Weighted cluster bounds for the Hubbard model on the Shastry–Sutherland lattice at n = 1/2

Spin-½ electrons move on an infinite two-dimensional lattice with sites A, B, C and D in each cell. Each cell's bonds, with the far end's cell offset in brackets, are of two types:
  α (sides): A–B, A–C, B–D, C–D, B–A(1,0), D–C(1,0), C–A(0,1), D–B(0,1)
  β (dimers): A–D, B–C(1,−1)
Each site has five bonds.

  H = −Σ_bonds t T_ij + Σ_sites U d_i,

with T_ij = Σ_σ (c†_iσ c_jσ + h.c.), n_i = n_i↑ + n_i↓ and d_i = n_i↑ n_i↓. Here t = 1 and U = 6. There are n = 1/2 electrons per site, or 2 per cell, and e is the ground-state energy per site. How well do clusters of 2 to 8 sites, and stars, bound e from below?

Bounds are rounded outwards (lower ones down, upper ones up), and levels are rounded down unless marked “about”. Unless stated otherwise, gaps and percentages come from the printed numbers.

Single bonds. Sharing each site's terms equally among its bonds writes H − μ Σ n_i, with μ = −3, as a sum of two-site operators h.
  α, 8 per cell: h = −T_12 + 1.2(d_1 + d_2) + 0.6(n_1 + n_2). Its covalent and even ionic singlets form [[1.2, −2], [−2, 2.4]]. With N = 0 to 4 electrons the lowest levels are 0, −0.4, 1.8 − 0.2√109 ≥ −0.2881, 2 and 4.8.
  β, 2 per cell: the same h as α.
A cell has ⟨Σ n_i⟩ = 2, so e ≥ [8 × (−0.4) + 2 × (−0.4) − 3 × 2]/4 = −2.5000.

Stars. Give each site its own terms, with μ = −0.5, and half of each of its bonds. Its neighbours then enter through a single orbital 2, with hopping ½√(Σt²).
  Σt² = 5 × 1², so h = −√1.25 T_12 + 6 d_1 + 0.5 n_1, with lowest levels 0, 0.25 − 0.25√21 ≥ −0.8957, −1.4819, 3.75 − 0.75√21 ≥ 0.3130 and 7 for N = 0 to 4.
So e ≥ [4 × (−1.4819) − 0.5 × 2]/4 = −1.7319.

Upper bounds come from trial states. Uncorrelated sites, filled at random so as to minimize just the on-site terms, have energy 0. A Hartree–Fock state with no appreciable local spins and about equal densities on all sites gives e ≤ −1.2238. Separate strips holding 13/15 of the bonds, in matrix-product states of bond dimension 120, give e ≤ −1.2361. A gap is the distance from a lower bound to −1.2361, relative to the energy 1.2361 gained over the uncorrelated sites.

Anderson's clusters. Averaging a ground state over the lattice's symmetries keeps its energy and gives equivalent terms equal means. All sites are equivalent. So if a cluster operator h has the same total coefficient, for each type of term, as one cell of H − μ Σ n_i, then 4e − 2μ = ⟨h⟩, which is at least the lowest level λ of h over all sectors of particle number and Sᶻ. Each bound has its own best μ, and a cluster's means refer to a mixture of the lowest states of h with the right density. The table gives the lower bound on e when each total is shared equally, and when the shares are optimized. Sites are named by position, so B10 is site B of cell (1,0).
row | sites | shape | bonds | largest sector | equal weights | optimized | gap | seconds
(a) | A00 B00 D00 | triangle | 2α 1β | 9 | −2.2646 | −2.2445 | 82% | <0.1
(b) | A00 B00 C00 D00 | two triangles | 4α 1β | 36 | −2.2698 | −2.2274 | 80% | <0.1
(c) | A00 B00 D00 A10 C10 | triangle, 4-ring | 5α 1β | 100 | −1.9658 | −1.8833 | 52% | 0.2
(d) | A00 B00 C00 D00 B01 | two triangles, one dangling site | 5α 1β | 100 | −2.0607 | −1.8928 | 53% | 0.2
(e) | A00 B00 C00 D00 B01 C10 | three triangles | 6α 2β | 400 | −1.9404 | −1.6960 | 37% | 0.4
(f) | A00 B00 C00 D00 A01 B01 C10 | three triangles, 4-ring | 8α 2β | 1225 | −1.7547 | −1.6456 | 33% | 2
(g) | B01 C10 A11 B11 C11 D11 B12 | three triangles, one dangling site | 7α 2β | 1225 | −1.9134 | −1.6792 | 36% | 1
(h) | A01 B01 D01 B02 C10 A11 C11 D11 | four triangles, 4-ring | 8α 4β | 4900 | −1.7336 | −1.6436 | 33% | 9
(i) | B01 C10 A11 B11 C11 D11 B12 C21 | four triangles | 8α 3β | 4900 | −1.9287 | −1.6313 | 32% | 4
With equal weights (b) and (i) each lose to some smaller cluster. Optimized, (e) with 6 sites beats every equal-weight row. At equal size, optimized (i) beats (h) despite having fewer bonds.

Number the sites as listed, from 1. Row (a) has bonds α 12 23, β 13. Its optimized weights, at μ = −3.46, round to
  h = −8(T_12 + T_23)/2 − 2 T_13 + 14.4(d_1 + d_3)/2 + 9.6 d_2 + 8.21(n_1 + n_3)/2 + 5.63 n_2.
With 0, 1, 2, … electrons the lowest levels are about 0.00, −2.058, −2.058, 6.17, 18.30, 33.03, 51.68. The proved minimum gives e ≥ [−2.0579 − 3.46 × 2]/4 ≥ −2.2445.

Row (c) has bonds α 12 23 24 35 45, β 13. Its optimized weights, at μ = −0.33, round to
  h = −1.66 T_12 − 0.82 T_23 − 2 T_24 − 2.18 T_35 − 1.34 T_45 − 2 T_13 + 4.5 d_1 + 5.33 d_2 + 6.6 d_3 + 3.75 d_4 + 3.82 d_5 + 0.42 n_1 + 0.17 n_2 + 0.57 n_3 + 0.17 n_4 − 0.01 n_5.
The levels are about 0.00, −3.78, −6.871, −6.877, −6.70, −5.32, −2.89, 3.03, 9.83, 17.53, 26.64. The proved minimum gives e ≥ [−6.8768 − 0.33 × 2]/4 = −1.8842. A separate certificate, not shown, has less rounded coefficients, and its own minimum over all particle numbers gives −1.8833.

Row (e) has bonds α 12 13 24 34 45 46, β 14 56. Its optimized weights, at μ = −0.43, round to
  h = −0.15(T_12 + T_13)/2 − 3.86(T_24 + T_34)/2 − 3.99(T_45 + T_46)/2 − 2.02 T_14 + 0.02 T_56 + 2.29 d_1 + 3.59(d_2 + d_3)/2 + 14.81 d_4 + 3.31(d_5 + d_6)/2 − 0.25 n_1 − 0.37(n_2 + n_3)/2 + 2.58 n_4 − 0.24(n_5 + n_6)/2.
The levels are about 0.00, −3.46, −5.921, −5.925, −5.927, −5.881, −5.48, −4.05, −2.57, −1.04, 0.87, 8.90, 27.44. The proved minimum gives e ≥ [−5.9268 − 0.43 × 2]/4 = −1.6967. A separate certificate with less rounded coefficients gives −1.6960.

Row (i) has bonds α 13 23 34 35 46 56 67 68, β 12 36 78. In its certificate, at μ = −0.95, h is the sum over rows of the coefficient times the average of the operators.
operators | equal share | mean at equal shares (uncertified) | optimized coefficient, rounded
T_ij on α bonds, total −8:
  T_13, T_23, T_67, T_68 | 1/2 | 1.01 | −4.79
  T_34, T_35, T_46, T_56 | 1/2 | 0.74 | −3.21
T_ij on β bonds, total −2:
  T_12, T_78 | 2/3 | 0.94 | 0.47
  T_36 | 1/3 | 0.49 | −2.47
d_i, total 24:
  d_1, d_2, d_7, d_8 | 1/2 | 0.02 | 0.64
  d_3, d_6 | 1/4 | 0.09 | 19.68
  d_4, d_5 | 1/4 | 0.01 | 3.68
n_i, total 3.8:
  n_1, n_2, n_7, n_8 | 1/2 | 0.50 | 0.91
  n_3, n_6 | 1/4 | 0.71 | 3.24
  n_4, n_5 | 1/4 | 0.30 | −0.35
The levels are about 0.00, −2.75, −4.590, −4.626, −4.627, −4.623, −4.613, −4.51, −4.38, −4.26, −3.92, −2.89, −1.42, 1.93, 6.07, 17.46, 31.60. The proved minimum gives e ≥ [−4.6266 − 0.95 × 2]/4 ≥ −1.6317. A separate certificate with less rounded coefficients gives −1.6313. Equal weights let ⟨T_12⟩ exceed ⟨T_36⟩ by 0.45, and the optimum brings both to about 0.73.

Reweighting (i) gains 0.2974, or 43% of its gap at equal weights. By the unrounded bounds of separate runs, reweighting only n_i gives 35% of that gain, only d_i gives 25% and only T_ij gives 20%. Reweighting all but n_i gives 80%, all but d_i gives 78% and all but T_ij gives 40%.

The gap 0.3952 of (i) splits among the terms of H by the difference of their uncertified means:
term | coefficient per site | mean in the bound | in the best trial state | part of the gap
T_ij on α bonds | −2 | 0.7045 | 0.5161 | 0.3768
T_ij on β bonds | −0.5 | 0.7263 | 0.6727 | 0.0268
d_i | 6 | 0.0235 | 0.0221 | −0.0084

Result: −1.6313 ≤ e ≤ −1.2361, a gap of 32%. The lower bound comes from the separate certificate for row (i).